Using the spin of an open shell in a 2-RDM bound: 6 electrons in 6 orbitals of BeSi at 1.99 Å

BeSi, with its nuclei 1.99 Å apart along z. We keep 6 electrons in 6 localized ROHF/cc-pVTZ orbitals of the triplet, and freeze the other 12. Filled in the mean field: 1 = s(Si), 2 = σ(Be–Si). Half filled: 3 = πx(Be–Si), 4 = πy(Be–Si). Empty: 5 = σ*(Be–Si), 6 = pz(Be).

H = Σ h_pq E_pq + ½ Σ (pq|rs)(E_pq E_rs − δ_qr E_ps), where E_pq = a_p†a_q + b_p†b_q, and a and b annihilate up and down electrons. Our bounds are for this finite model, defined by these rounded integrals, with h_pq = h_qp, (pq|rs) = (qp|rs) = (rs|pq) and all others zero. Repulsion integrals under 2 were replaced by their mean field. All energies are in millihartree.
h11 = −1927, h22 = −1981, h33 = −1706, h44 = −1706, h55 = −1508, h66 = −1344, h12 = −219, h15 = 131, h16 = 93, h25 = 150, h26 = −193, h56 = 87
(11|11) = 405, (11|22) = 266, (11|33) = 302, (11|44) = 302, (11|55) = 328, (11|66) = 199, (22|22) = 413, (22|33) = 315, (22|44) = 315, (22|55) = 347, (22|66) = 324, (33|33) = 317, (33|44) = 287, (33|55) = 308, (33|66) = 238, (44|44) = 317, (44|55) = 308, (44|66) = 238, (55|55) = 351, (55|66) = 258, (66|66) = 401
(12|12) = 16, (13|13) = 42, (14|14) = 42, (15|15) = 48, (16|16) = 24, (23|23) = 42, (24|24) = 42, (25|25) = 61, (26|26) = 46, (34|34) = 15, (35|35) = 19, (36|36) = 7, (45|45) = 19, (46|46) = 7, (56|56) = 8
(11|12) = 17, (11|15) = 18, (11|16) = −56, (11|25) = −63, (11|26) = 31, (22|12) = 31, (22|15) = −58, (22|16) = 7, (22|25) = 4, (22|26) = 56, (22|56) = 22, (33|12) = 28, (33|15) = −32, (33|16) = −20, (33|25) = −26, (33|26) = 37, (33|56) = 12, (44|12) = 28, (44|15) = −32, (44|16) = −20, (44|25) = −26, (44|26) = 37, (44|56) = 12, (55|12) = 28, (55|15) = −28, (55|16) = −23, (55|25) = −35, (55|26) = 44, (55|56) = 12, (66|12) = −4, (66|15) = −37, (66|16) = 40, (66|25) = 44, (66|26) = −20, (66|56) = 7
(12|15) = −19, (12|16) = −5, (12|25) = −19, (12|26) = 15, (12|56) = 5, (13|23) = 20, (13|35) = −12, (13|36) = −3, (14|24) = 20, (14|45) = −12, (14|46) = −3, (15|16) = −13, (15|26) = −6, (15|56) = −10, (16|25) = 24, (16|26) = −13, (23|35) = −3, (23|36) = 5, (24|45) = −3, (24|46) = 5, (25|26) = −10, (25|56) = 4, (26|56) = 12

How cheaply can we narrow the window on the energy E of the lowest triplet, and how much comes from its spin alone? The variational 2-RDM (two-electron reduced density matrix) lower bound, or bootstrap, is a semidefinite program. Its unknowns are the one- and two-body moments (expectation values), and it minimizes ⟨H⟩ under conditions that the true state meets. The moments that it finds, the minimizer, need not be those of any state. They can be taken real, and averaged over spin rotations and the changes of orbitals' signs that leave H unchanged. For an open shell, averaging over rotations makes the program smaller but the bound weaker. We start with the sum rules ⟨N⟩ = 6, ⟨E_pq N⟩ = 6⟨E_pq⟩ and ⟨S²⟩ = 2, and with ⟨O†O⟩ ≥ 0 for every O that removes two electrons (the P condition), adds two (Q) or moves one (G). Our plan from the start is to take the state with Sz = S in place of the average over rotations. In the first step we compare that with some cheap conditions, and then we set a target for the gap. At each later step we try further conditions, going on to larger ones, up to a limit, if none gains much. We shortlist them by their results, and from that list keep the cheapest that meets the target, or else the cheapest that gains at least half as much as the best.

For orbital 1, say, α1 = a1†a1, β1 = b1†b1, α1′ = 1 − α1, n1 = E11, m1 = 2 − n1, q1 = n1 − 1, S1 is its spin, and z1 and s1 project on zero and single occupation. A configuration lists the number of electrons in each orbital. The upper bound comes from a truncated configuration-interaction (CI) trial state, here CISD (up to two electrons moved from 221100), at −6831.76. Its main configurations, with their weights rounded down, are 221100 90.9%, 111111 1.3%, 201102 1.3%, 211101 1.2%, 121101 1.2%, 111102 1.0%. We build several such states with the help of full CI, which is affordable here, and pick one with a small error. Full CI also guides the search, by showing how much is left to gain. Numbers are computed in floating point unless they are called proved. Proved bounds are rounded outwards. Unproved energies and gains can be off by 1 in their last digit, as we round them so that they add up. Working uses the printed numbers, an expectation value given without working uses the unrounded moments, and a 0 may be a small number rounded.

Step 1. P, Q and G give −6838.41, which leaves a gap of 6.65. We show a few of the moments, rounded, in units of 10⁻⁴. We mostly pick ones that differ a lot from the trial state's, or that a test below depends on.
moment | meaning | trial state | minimizer
z2 | σ(Be–Si) empty | 244 | 342
S2·S3 | spin correlation of σ(Be–Si) and πx(Be–Si) | 28 | 237
S2·S4 | spin correlation of σ(Be–Si) and πy(Be–Si) | 28 | 237
S3·S6 | spin correlation of πx(Be–Si) and pz(Be) | −102 | −364
S4·S6 | spin correlation of πy(Be–Si) and pz(Be) | −102 | −364
E51 | an electron from s(Si) to σ*(Be–Si) | −402 | −380
E65 | an electron from σ*(Be–Si) to pz(Be) | −599 | −814
Against the trial state, the minimizer changes the terms of H that move no electrons by +17.0. Among the others, it saves most on moving an electron from σ*(Be–Si) to pz(Be) (−6.8), then an electron from s(Si) to σ*(Be–Si) (−2.8), then an electron from σ(Be–Si) to σ*(Be–Si) (−2.5).

In this step we search separately for inequalities that involve the total spin, and reserve up to two numbered tests for them, even if other kinds of test promise more. To find the other numbered tests, we scan thousands of simple inequalities at the minimizer, and pick a few that it breaks, favouring short ones with a large estimated gain.

(1) While σ(Be–Si) holds one electron, the other orbitals have spin ½ or 3/2, to make 1 in all. Then S2·S = ½(S² + S2² − (S − S2)²) is 1 or −½. So S2·S ≤ s2.
⟨S2·S⟩ = ⟨¾ s2 + S1·S2 + S2·S3 + S2·S4 + S2·S5 + S2·S6⟩ = ¾(428) + (−178) + 237 + 237 + (−103) + (−6) = 508
⟨s2 − S2·S⟩ = 428 − 508 = −80, which is impossible. The trial state gives 280.

(2) Let T = S1 + S2, the spin of s(Si) and σ(Be–Si), and R = S − T. They must couple to spin 1, so T·S = ½(S² + T² − R²) is 0 if T² = 0, and otherwise has these ranges: T² = ¾, −½ to 1; T² = 2, −1 to 2. So 4 T² − 3 T·S ≥ 0.
⟨T²⟩ = ⟨¾ s1 + ¾ s2 + 2 S1·S2⟩ = ¾(468) + ¾(428) + 2(−178) = 316
⟨T·R⟩ = ⟨S1·S3 + S1·S4 + S1·S5 + S1·S6 + S2·S3 + S2·S4 + S2·S5 + S2·S6⟩ = 154 + 154 + 43 + (−184) + 237 + 237 + (−103) + (−6) = 532
With T·S = T² + T·R, ⟨4 T² − 3 T·S⟩ = ⟨T² − 3 T·R⟩ = 316 − 3(532) = −1280, which is impossible. The trial state gives 523. Mixing in 1280/1803 ≈ 71% of the trial state would repair it, so alone it can close at most that much of the gap.

(3) The spin of πx(Be–Si) can couple to σ(Be–Si) only while that holds one electron, and S2·S3 is −¾ in a singlet and ¼ in a triplet. So S2·S3 ≤ ¼ s2.
⟨¼ s2 − S2·S3⟩ = ¼(428) − 237 = −130, which is impossible. The trial state gives 70. So alone it can close at most 130/200 ≈ 65% of the gap.

Erdahl's T1 condition is ⟨O†O + OO†⟩ ≥ 0 for any sum O of products of three annihilators. The three-body terms cancel. T2 is like T1, but for products of a creator followed by two annihilators. Braces limit O to some orbitals. Three sets in braces give the orbitals for each of O's three factors. Doublet or quartet limits O to that spin. We can ask that a few orbitals have a positive reduced density matrix, with only the electron numbers and spins that the other orbitals can complete. Its higher moments are new unknowns, shared with any other condition on those orbitals.
A condition's cost is its number of Lagrange multipliers: one for an equation or inequality, and r(r + 1)/2 for each spin block with r rows, which makes 2034 for P, Q and G. Its least eigenvalue is that of its matrix at the current minimizer, in the moments' units, with a row for each distinct product of operators. Its gain is the rise in the bound when we add it and solve again. A density matrix has a row for each allowed state. Higher moments are chosen to make the least eigenvalue as large as possible, even where kept conditions share them.
Instead of averaging over rotations, we can take the member |ψ⟩ of the multiplet with Sz = S. Its up and down moments are then separate unknowns, the sum rules say that N↑ − 4, N↓ − 2 and S₊ = Σ a_p†b_p annihilate it, and each block has one change in Sz instead of one spin.
To search for good orbitals for a type of condition, we estimate the gains of many choices, solve with up to three of the most promising, and list the best. Other candidates may just take the orbitals of a numbered test. In all we solve with 15 conditions, and list 10.
condition | cost | least eigenvalue | gain
(2) alone | 1 | – | 0.82
(3) alone | 1 | – | 0.29
(1) for every choice of orbitals | 6 | – | 0.11
density matrix of {2,3} | 15 | −65 | 0.29
(2) for every choice of orbitals | 15 | – | 0.82
density matrix of {1,2,6} | 103 | −3.4 | 0.70
T1 on {1,2,5,6} | 220 | −59 | 1.70
doublet T2 on {1,2}†{3,4}{1,2,6} | 300 | −370 | 1.24
quartet T2 on {1,2,5,6} | 300 | −51 | 1.73
P, Q and G for Sz = S | 5772 | – | 4.89
Taking Sz = S gains most in this table, but we put a low cap on the others' cost. Adding all of T1 instead would gain 4.59 at a cost of 2695. As planned, we take Sz = S from now on, and the gap falls to 1.76. We set a target of 0.7.

Step 2.
moment | meaning | trial state | minimizer
n6 | electrons in pz(Be) | 1049 | 1203
q3 | excess electrons in πx(Be–Si) | 0 | −41
α3 − β3 | spin density of πx(Be–Si) | 9960 | 9898
α4 − β4 | spin density of πy(Be–Si) | 9960 | 9898
E65 | an electron from σ*(Be–Si) to pz(Be) | −599 | −655

The negative eigenvalues of the whole T1 matrix, over spin orbitals, add up to −382 in those units, with most weight on products of the orbitals 125 (15%), 256 (11%), 225 (5%) and 156 (4%). Those of T2 add up to −1471, led by 6†25 (6%), 5†15 (5%), 2†26 (4%) and 5†56 (4%).

(4) This tests the amplitude for moving a pair from πx(Be–Si) to πy(Be–Si) with the T1 operators u = b1a3b3 and v = b1a4b4, writing (u,v) for ⟨u†v + vu†⟩.
(u,u) = ⟨β1α3β3 + β1′α3′β3′⟩ = ⟨β1′ − β1′α3 − β1′β3 + α3β3⟩ = 406 − 391 − 20 + 1 = −4, which is already impossible
(v,v) = ⟨β1α4β4 + β1′α4′β4′⟩ = ⟨β1′ − β1′α4 − β1′β4 + α4β4⟩ = 406 − 391 − 20 + 1 = −4, which is already impossible
(u,v) = ⟨a4†b4†b3a3⟩ = 0
For O = u − v, (O,O) = −4 + (−4) − 2(0) = −8, which is impossible. The trial state gives 0.

Spin-resolved P, Q and G count only the part of O|ψ⟩ whose spin equals its Sz = M ≥ 0. With O′ = [S₊, O] and O″ = [S₊, O′], its squared norm is ⟨O†O⟩ − ⟨O′†O′⟩/(2M + 2) + ⟨O″†O″⟩/(2(2M + 2)(2M + 3)).
We solve with 11 conditions, and list 8.
condition | cost | least eigenvalue | gain
T1 on {1}{3,4}{3,4} | 32 | −4.5 | 0.03
T2 on {4,5} | 116 | −3.5 | 0.00
T2 on {1,2}†{2}{5,6} | 176 | −7.8 | 0.03
density matrices of {1,2,5}, {1,2,6} and {1,5,6} | 615 | – | 0.94
T1 on {1,2,5,6} | 620 | −25 | 0.92
spin-resolved Q | 906 | −11 | 0.11
spin-resolved P | 906 | −19 | 0.20
spin-resolved G | 3960 | −20 | 0.49
We keep the density matrices of {1,2,5}, {1,2,6} and {1,5,6}, and the gap falls to 0.82.

Step 3. The unit is now 10⁻⁵.
moment | meaning | trial state | minimizer
s3 | πx(Be–Si) singly occupied | 100000 | 99803
m2n6 | holes in σ(Be–Si) times electrons in pz(Be) | 11506 | 12077
α3 − β3 | spin density of πx(Be–Si) | 99596 | 99304
α4 − β4 | spin density of πy(Be–Si) | 99596 | 99304
E65 | an electron from σ*(Be–Si) to pz(Be) | −5985 | −6351

The negative eigenvalues of T1 add up to −1711, led by 125 (13%), 256 (10%), 126 (5%) and 156 (4%). Those of T2 add up to −4922, led by 6†25 (5%), 2†26 (5%), 5†25 (4%) and 5†56 (4%).

(5) O = b1†a5 + b1†a6 leads to M = 0, and has O′ = a1†a5 + a1†a6 − b1†b5 − b1†b6 and O″ = −2 a1†b5 − 2 a1†b6.
⟨O†O⟩ = ⟨β1′α5 + β1′α6 + 2 a6†a5β1′⟩ = 1440 + 1418 + 2(−1265) = 328
⟨O′†O′⟩ = ⟨α1′α5 − 2 a1†b5†b1a5 + β1′β5 + α1′α6 − 2 a1†b6†b1a6 + β1′β6 + 2 a6†a5α1′ − 2 a6†b1†b5a1 − 2 a1†b6†b1a5 + 2 b6†b5β1′⟩ = 1200 − 2(−171) + 1077 + 1934 − 2(936) + 2847 + 2(−1256) − 2(119) − 2(−266) + 2(−1264) = 782
⟨O″†O″⟩ = ⟨4 α1′β5 + 4 α1′β6 + 8 b6†b5α1′⟩ = 4(1134) + 4(1350) + 8(−1199) = 344
So the part with that spin has a squared norm proportional to 12⟨O†O⟩ − 6⟨O′†O′⟩ + ⟨O″†O″⟩ = 12(328) − 6(782) + 344 = −412, which is impossible. The trial state gives 189. So alone it can close at most 412/601 ≈ 69% of the gap.

(6) X = β2′ + α3 + α4 − β5 − β6 − 1 takes integer values, so X(X − 1) ≥ 0.
⟨½X(X − 1)⟩ = ⟨1 − β2′ − α3 − α4 + 2 β5 + 2 β6 + β2′α3 + β2′α4 − β2′β5 − β2′β6 + α3α4 − α3β5 − α3β6 − α4β5 − α4β6 + β5β6⟩ = 100000 − 5226 − 99558 − 99558 + 2(2346) + 2(6312) + 5014 + 5014 − 1478 − 3641 + 99116 − 2320 − 6287 − 2320 − 6287 + 163 = −52, which is impossible. The trial state gives 0.

A triangle inequality says that the probabilities of an occupation pattern on three spin orbitals and of its opposite have a nonnegative sum.
We solve with 11 conditions, and list 8.
condition | cost | least eigenvalue | gain
(5) alone | 1 | – | 0.00
(6) alone | 1 | – | 0.00
T2 on {3,4} | 116 | −20 | 0.00
T1 on {1,2,5,6} | 620 | −117 | 0.26
all triangle inequalities | 880 | −33 | 0.02
spin-resolved Q | 906 | −42 | 0.02
spin-resolved P | 906 | −134 | 0.06
spin-resolved G | 3960 | −109 | 0.19
We keep T1 on {1,2,5,6}, and the gap falls to 0.56.

T2′ extends T2 by letting each of its two squares add its own single annihilators, on any of the same orbitals, to O.
That meets the target. All three spin-resolved conditions, in place of our additions, would leave 1.21. Leaving out each addition in turn would lose 0.28 and 0.26. For comparison, P, Q and G for Sz = S would leave 0.56 with all of T1 at a cost of 8610, or 0.36 with all of T2′ at a cost of 109632.

For the conditions that we kept, the Lagrange multipliers write H as a constant plus terms with nonnegative expectation values (a sum-of-squares certificate, too long to print). Rounding them and the trial state, checking in exact arithmetic and rounding the result outwards proves −6832.33 ≤ E ≤ −6831.76.
Evaluating the certificate in the trial state shows where the remaining gap is, rounded so as to add up: 0.04 in P, 0.06 in Q, 0.28 in G, 0.14 in the density matrices of {1,2,5}, {1,2,6} and {1,5,6} and 0.04 in T1 on {1,2,5,6}. Full CI gives −6832.12, so 0.36 of the gap is the trial state's own error.